Spin conditions in density-matrix bounds: Se₂ at 2.6 Å, (12e, 8o)

The bond is stretched from 2.17 to 2.6 Å. H is the Coulomb Hamiltonian of 12 electrons in the 8 natural orbitals of a CASSCF/cc-pVDZ solution, averaged equally over ³B₁g and ¹Ag, with 28 inner orbitals (7 ag, 1 b₁g, 3 b₂g, 3 b₃g, 1 au, 7 b₁u, 3 b₂u, 3 b₃u) kept full. This finite model is defined by its integrals in double precision, and its lower bounds say nothing about the continuum.

Orbitals (D2h labels; main atomic weights):
1 (ag): mainly s (σ); Se 4s 98%
2 (b₁u): mainly s (σ); Se 4s 94%
3 (ag): σ; Se 4p 98%
4 (b₂u), 5 (b₃u): π; Se 4p 100%
6 (b₂g), 7 (b₃g): π*; Se 4p 100%
8 (b₁u): σ*; Se 4p 93%

The determinant Φ with occupations |22222110⟩ and unpaired spins up lies at −4799.5690 hartree. E is H's lowest triplet eigenvalue, in millihartree (mEh) from there, and −E will be called the correlation energy. How much does each way of imposing the spin tighten the lower bound, and can the bounds order the triplet and the singlet of this H?

Energy bounds are rounded outwards (lower ones down, upper ones up). The gaps and percentages that follow come from the printed numbers.

⟨H⟩ is linear in the one- and two-electron density matrices (the moments), so its minimum under conditions that every state obeys is a lower bound, here certified in interval arithmetic. The minimizing moments are called the optimum. With annihilators a, occupations n = a†a and their total N, ⟨B†B⟩ ≥ 0 for any linear combination B of monomials aa (D), a†a† (Q) or a†a (G). For aaa (T1) or a†aa (T2), the three-electron terms cancel in ⟨B†B + BB†⟩ ≥ 0. T2′ is ⟨B†B + CC†⟩ ≥ 0, where C is of type a†aa and B adds single annihilators to it.

Full CI (48 ³B₁g functions) gives a state Ψ with the leading weights |22222110⟩ 0.855, |22211220⟩ 0.064, |22121211⟩ 0.024, |22112121⟩ 0.024, |22022112⟩ 0.018, |22011222⟩ 0.011 and occupations 1.999, 1.996, 1.895, 1.899, 1.899, 1.099, 1.099, 0.113. Ψ proves E ≤ −82.902 and is numerically exact, so a lower bound's gap to that is its own slack. The lowest singlet (¹Ag, led by |22222200⟩ 0.393, |22222020⟩ 0.393) is at most −70.916 and the lowest quintet (⁵B₂g, led by |22212111⟩ 0.940, |22111212⟩ 0.058) is at most 14.3.

With only ⟨X(N − 12)⟩ = 0, for X = 1 or a†a, every spin is admitted. ⟨X(S_z − 1)⟩ = 0 admits every S ≥ 1. ⟨S²⟩ = 2 on spin-averaged moments admits mixtures, such as 2/3 singlet and 1/3 quintet (2/3×0 + 1/3×6 = 2). Those trial states give 2/3×(−70.916) + 1/3×14.3 ≈ −42.5, which is above E, so this mixture does no harm. One can also fix ⟨S²⟩ together with any S_z of the triplet. In the top component, S_z = 1, which is Ψ's and has 7 ↑ and 5 ↓ electrons, ⟨S₋S₊⟩ = 2 − 1×2 = 0, so ⟨XS₊⟩ = 0 as well.

Lower bounds on E, with gaps over the correlation energy:
imposed | moments | DQG | DQG+T1 | DQG+T1+T2′ | seconds | ⟨S²⟩ at DQG
no spin | 202 | −92.30 (11%) | −91.21 (10%) | −84.558 (2.0%) | 0.2/0.4/1.5 | 1.91
S², averaged | 202 | −91.84 (11%) | −91.08 (9.9%) | −84.537 (2.0%) | 0.2/0.3/1.5 | 2.00
S_z = 1 alone | 480 | −87.25 (5.2%) | −86.54 (4.4%) | −83.356 (0.55%) | 0.6/1.1/5.6 | 2.01
S², S_z = 0 | 480 | −90.83 (9.6%) | −89.81 (8.3%) | −84.346 (1.7%) | 0.5/1.0/5.0 | 2.00
S², S_z = 1, S₊ | 480 | −87.19 (5.2%) | −86.51 (4.4%) | −83.278 (0.45%) | 0.5/1.1/6.5 | 2.00

The top component closes 52% of the averaged DQG gap. In a true triplet, the projection theorem gives that component's n↑, n↓ = n/2 ± 1/2 ⟨s·S⟩ for an orbital with occupation n and spin s. At the DQG optima (uncertified):
orbital | n↑, n↓ in Ψ | top component | averaged n | averaged ⟨s·S⟩ | implied n↑, n↓
1 | 0.999, 0.999 | 0.999, 0.999 | 1.999 | 0.000 | 1.000, 1.000
2 | 0.998, 0.998 | 0.998, 0.997 | 1.996 | 0.000 | 0.998, 0.998
3 | 0.947, 0.948 | 0.941, 0.946 | 1.873 | 0.009 | 0.941, 0.932
4 | 0.997, 0.902 | 0.996, 0.898 | 1.892 | 0.090 | 0.991, 0.901
5 | 0.997, 0.902 | 0.996, 0.898 | 1.892 | 0.090 | 0.991, 0.901
6 | 0.999, 0.100 | 0.998, 0.105 | 1.105 | 0.906 | 1.006, 0.100
7 | 0.999, 0.100 | 0.998, 0.105 | 1.105 | 0.906 | 1.006, 0.100
8 | 0.063, 0.049 | 0.074, 0.052 | 0.140 | −0.001 | 0.070, 0.071
No triplet has n₆↑ = 1.006 or n₇↑ = 1.006.

Even in the top component, the DQG optimum violates T1, for example on orbitals 5 [π] and 6, 7 [π*]. For B = a₇↓a₆↓a₅↓ (braces are anticommutators), {B†, B} = n₅↓n₆↓n₇↓ + (1−n₅↓)(1−n₆↓)(1−n₇↓) = 1 − n₅↓ − n₆↓ − n₇↓ + n₅↓n₆↓ + n₅↓n₇↓ + n₆↓n₇↓ has the mean 0.0015 in Ψ, but −0.0010 in that optimum. Alone, this inequality gains next to nothing.

There too, the DQG optimum violates T2, for example on orbitals 3 [σ], 4 [π], 6, 7 [π*] and 8 [σ*]. Take B₁ = a†₈↑a₇↓a₆↓ and B₂ = a†₃↑a₆↓a₄↓.
rounded mean of | Ψ | DQG
{B₁†, B₁} = n₆↓n₇↓(1−n₈↑) + (1−n₆↓)(1−n₇↓)n₈↑ = n₈↑ + n₆↓n₇↓ − n₆↓n₈↑ − n₇↓n₈↑ | 0.0853 | 0.0968
{B₂†, B₂} = (1−n₃↑)n₄↓n₆↓ + n₃↑(1−n₄↓)(1−n₆↓) | 0.0213 | 0.0226
{B₁†, B₂} = −[n₆↓ + (1−n₆↓)]a†₃↑a†₇↓a₈↑a₄↓ = −a†₃↑a†₇↓a₈↑a₄↓ | −0.0401 | −0.0488
In the last column the cross term's size exceeds the Cauchy–Schwarz limit √(0.0968×0.0226) = 0.0468. For B = B₁ + 2B₂, ⟨B†B + BB†⟩ = 0.0968 + 4×0.0226 − 4×0.0488 = −0.0080, against 0.0101 in Ψ. Alone, this 2×2 block gains next to nothing.

With averaged moments, the DQG optimum violates T1, for example on orbitals 3 [σ], 7 [π*] and 8 [σ*]. Take B₁ = a₈↑a₇↑a₃↓ and B₂ = a₈↑a₇↓a₃↑.
rounded mean of | averaged Ψ | DQG
{B₁†, B₁} = n₃↓n₇↑n₈↑ + (1−n₃↓)(1−n₇↑)(1−n₈↑) = 1 − n₃↓ − n₇↑ − n₈↑ + n₃↓n₇↑ + n₃↓n₈↑ + n₇↑n₈↑ | 0.022 | 0.013
{B₂†, B₂} = n₃↑n₇↓n₈↑ + (1−n₃↑)(1−n₇↓)(1−n₈↑) | 0.004 | 0.001
{B₁†, B₂} = [n₈↑ + (1−n₈↑)]a†₃↓a†₇↑a₇↓a₃↑ = a†₃↓a†₇↑a₇↓a₃↑ | 0.002 | 0.014
In the last column the cross term's size exceeds the Cauchy–Schwarz limit √(0.013×0.001) = 0.004. For B = B₁ − B₂, ⟨B†B + BB†⟩ = 0.013 + 0.001 − 2×0.014 = −0.014, against 0.022 in the averaged Ψ.

The singlet is bounded with averaged moments and ⟨S²⟩ = 0. With the top component's bounds and the two trial energies, that encloses its height above the triplet.
conditions | singlet ≥ | at least | at most
DQG | −78.45 | −78.45 − (−82.902) = 4.452 | −70.916 − (−87.19) = 16.274
DQG+T1 | −77.91 | −77.91 − (−82.902) = 4.992 | −70.916 − (−86.51) = 15.594
DQG+T1+T2′ | −72.810 | −72.810 − (−82.902) = 10.092 | −70.916 − (−83.278) = 12.362
DQG proves that the triplet is the lower of the two in these orbitals, and the last rung pins the splitting to a width of 2.270, or 19% of the trial energies' difference.